A renormalized lower bound for the spin-1 XX chain with single-ion anisotropy

Each site n ∈ ℤ has a spin Sₙ of length 1 (ħ = 1), and

H = Σₙ [SˣₙSˣₙ₊₁ + SʸₙSʸₙ₊₁ + 2 (Sᶻₙ)²].

Bound the ground-state energy per site, e, by consistent marginals that a matrix-product tensor compresses.

Bounds are rounded outwards (lower ones down, upper ones up). Gaps come from the printed numbers.

Turning every second spin by π about y makes the summand −SˣₙSˣₙ₊₁ + SʸₙSʸₙ₊₁ + 2 (Sᶻₙ)², and all below is in that frame. Take the matrix-product state with A(+) = [[1, −1], [−1, 0]], A(0) = [[3, 0], [0, −1]] and A(−) = [[1, 1], [1, 0]]. On the entries 11, 12, 22 of a symmetric M, its transfer map M → ΣAMAᵀ is [[11, 0, 2], [0, −1, 0], [2, 0, 1]], with leading eigenvalue 6 + √29 ≈ 11.39. Contracting with the fixed point [[0.839, 0], [0, 0.161]] (shown rounded) on both sides gives ⟨SˣₙSˣₙ₊₁⟩ = 0.53560, ⟨SʸₙSʸₙ₊₁⟩ = −0.30328 and ⟨(Sᶻₙ)²⟩ = 0.23463, so e ≤ −0.3696. Bond dimension χ = 48 gives e ≤ −0.44618. The best product state found has −0.25000, which puts the correlation energy at about 0.19618. Gaps to −0.44618, in brackets below, are fractions of that.

Minimizing the energy over density matrices of a window whose left and right marginals agree gives e ≥ −0.733 on 2 sites (146%), −0.549 on 3 (52%), −0.495 on 4 (25%) and −0.473 on 5 (14%), the last in 1 s.

Beyond four sites, keep only ω = (1⊗W⊗1)ρ(1⊗W⊗1)ᵀ, of side 9χ², where W sends the inner spins to the product of their matrices: ++ → [[2, −1], [−1, 1]], +0 → [[3, 1], [−3, 0]], +− → [[0, 1], [−1, −1]], 0+ → [[3, −3], [1, 0]], 00 → [[9, 0], [0, 1]], 0− → [[3, 3], [−1, 0]], −+ → [[0, −1], [1, −1]], −0 → [[3, −1], [3, 0]], −− → [[2, 1], [1, 1]], and so on. If R and L multiply in one more spin's matrix on the right and on the left, the next length's ω′ ⪰ 0 has tr_right ω′ = (1⊗R)ω(1⊗R)ᵀ and tr_left ω′ = (L⊗1)ω(L⊗1)ᵀ. The state is also averaged over the rotation by π about z and the rotation by π about x, which the four-site ρ must respect. The true state meets all these conditions whatever the tensor, so each entry below is a lower bound on e. A column ends when it stalls, closes the gap or grows costly.

sites | side of ρ | the tensor above | a χ = 3 tensor with energy −0.4447
6 | 729 | −0.466 (10%), 0.1 s | −0.462 (8.1%), 1 s
8 | 6561 | −0.461 (7.6%), 0.2 s | −0.4523 (3.1%), 2 s
12 | 3¹² | −0.459 (6.5%), 0.4 s | −0.4478 (0.83%), 6 s
16 | 3¹⁶ | −0.459 (6.5%), 0.6 s | −0.44699 (0.41%), 9 s
24 | 3²⁴ | −0.459 (6.5%), 1 s | −0.44685 (0.34%), 17 s

Compression leaves a gap of 0.00067 at best in this table, 40 times smaller than the 0.02682 of five full sites. A random χ = 2 tensor gives −0.468 (11%) on 12 sites. Altogether −0.44685 ≤ e ≤ −0.44618. The lower bound comes from the table's entry for 24 sites and χ = 3, and the upper from the state with χ = 48, by separate certificates that are not printed.

uncertified mean, in the turned frame | optimum on 24 sites, χ = 3 | a trial state of large χ
SˣₙSˣₙ₊₁ | 0.4016 | 0.4000
SʸₙSʸₙ₊₁ | −0.4016 | −0.4000
(Sᶻₙ)² | 0.1781 | 0.1769